Random isotopes in a harmonic triangular lattice: the zero-point energy

Atoms of mass 1 on the infinite triangular lattice have one displacement x each. A site has 6 neighbours. A bond costs ½K(x_i − x_j)², with K = 1, and each site has a tether x². Independently, with probability 3/4, each atom has its mass multiplied by 2.
Bound the quantum ground-state energy per atom, e, with ħ = 1.

Bounds and ranges, including those in percent, are rounded outwards (lower ends down, upper ends up). Gaps and other percentages come from the printed bounds.

Let ξ = 1 or 1/2 be the factor on an atom's inverse mass, so that ξ_k = ⟨ξᵏ⟩ = 5/8, 7/16, 11/32, 19/64, 35/128. With D the force-constant matrix in mass-weighted coordinates, e = ½ tr √D per atom. This is 1.393451 to 1.393452 if every ξ = 1, and 0.985319 to 0.985320 if every ξ = 1/2. It is jointly concave in the ξ's and, as a trace norm, jointly convex in their square roots. By Jensen's inequality, the uniform crystal with ξ = 5/8 gives e ≤ 1.1017, and that with ξ = 0.6089 ≤ ⟨√ξ⟩² gives e ≥ 1.0873. The latter is also the energy of two pure domains, up to rounding.

At most μ₀ = 1 mode per atom can have ω > 0. The moments μ_k = tr Dᵏ per atom are sums over closed walks on the atoms. Staying has the weight 8/m, and stepping along a bond −K/m. Using one atom j times brings a factor ξ_j:
μ₁ = 8ξ₁ = 5
μ₂ = 64ξ₂ + 6ξ₁² = 971/32
μ₃ = 512ξ₃ + 144ξ₁ξ₂ − 12ξ₁³ = 27193/128
μ₄ = 4096ξ₄ + 1536ξ₁ξ₃ + 774ξ₂² − 324ξ₁²ξ₂ + 24ξ₁⁴ = 840929/512
μ₅ = 32768ξ₅ + 15360ξ₁ξ₄ + 15600ξ₂ξ₃ − 2640ξ₁²ξ₃ − 2700ξ₁ξ₂² + 720ξ₁³ξ₂ − 60ξ₁⁵ ≈ 13549.79

Now 2e sums ω over the modes, and μ_k sums ω²ᵏ. By Hölder's inequality, e ≤ ½√(μ₀μ₁) ≤ 1.1181 and e ≥ ½√(μ₁³/μ₂) ≥ 1.0148. Polynomials that are nonnegative for ω ≥ 0 and have no odd power beyond ω, summed over the modes, do better:
(ω − 2)²(ω − 3)²(ω² + 10ω + 31) = ω⁶ − 32ω⁴ + 583ω² − 1500ω + 1116 ≥ 0, so 3000e ≤ 1116μ₀ + 583μ₁ − 32μ₂ + μ₃, or e ≤ 1.0909.
ω(ω − 2)²(ω − 3)²(31ω³ + 310ω² + 1111ω + 1500) = 31ω⁸ − 842ω⁶ + 8623ω⁴ − 50004ω² + 54000ω ≥ 0, so 108000e ≥ 50004μ₁ − 8623μ₂ + 842μ₃ − 31μ₄, or e ≥ 1.0771.

Such polynomials with n double roots need the moments up to μ_2n, and the best roots are Gauss nodes. The moments are exact, from an expansion in the fluctuations of ξ with the listed number of terms.
n | μ_2n/μ_(2n−1) | terms | e ≥ | e ≤ | gap/upper bound | seconds from n − 1 to n
2 | 7.73 | 374 | 1.0774 | 1.0901 | 1.2% | 0.002
3 | 8.60 | 2848 | 1.08525 | 1.08786 | 0.24% | 0.005
4 | 8.98 | 19136 | 1.08707 | 1.08763 | 0.051% | 0.02
5 | 9.17 | 121732 | 1.087454 | 1.087578 | 0.011% | 0.2
6 | 9.29 | 752104 | 1.087542 | 1.087572 | 0.0028% | 1
In all, 1.087542 ≤ e ≤ 1.087572.

The random mixture lies 0.017% to 0.021% above two pure domains, so zero-point motion strictly favours demixing. At other probabilities, with n = 5:
probability | μ₁ | μ₂ | e ≥ | e ≤ | excess over domains
0.1 | 7.6 | 64.615 | 1.352716 | 1.352748 | 0.005% to 0.009%
0.25 | 7 | 56.59375 | 1.291587 | 1.291645 | 0.013% to 0.018%
0.5 | 6 | 43.375 | 1.189582 | 1.189686 | 0.016% to 0.026%
0.9 | 4.4 | 22.615 | 1.026140 | 1.026244 | 0.0006% to 0.0109%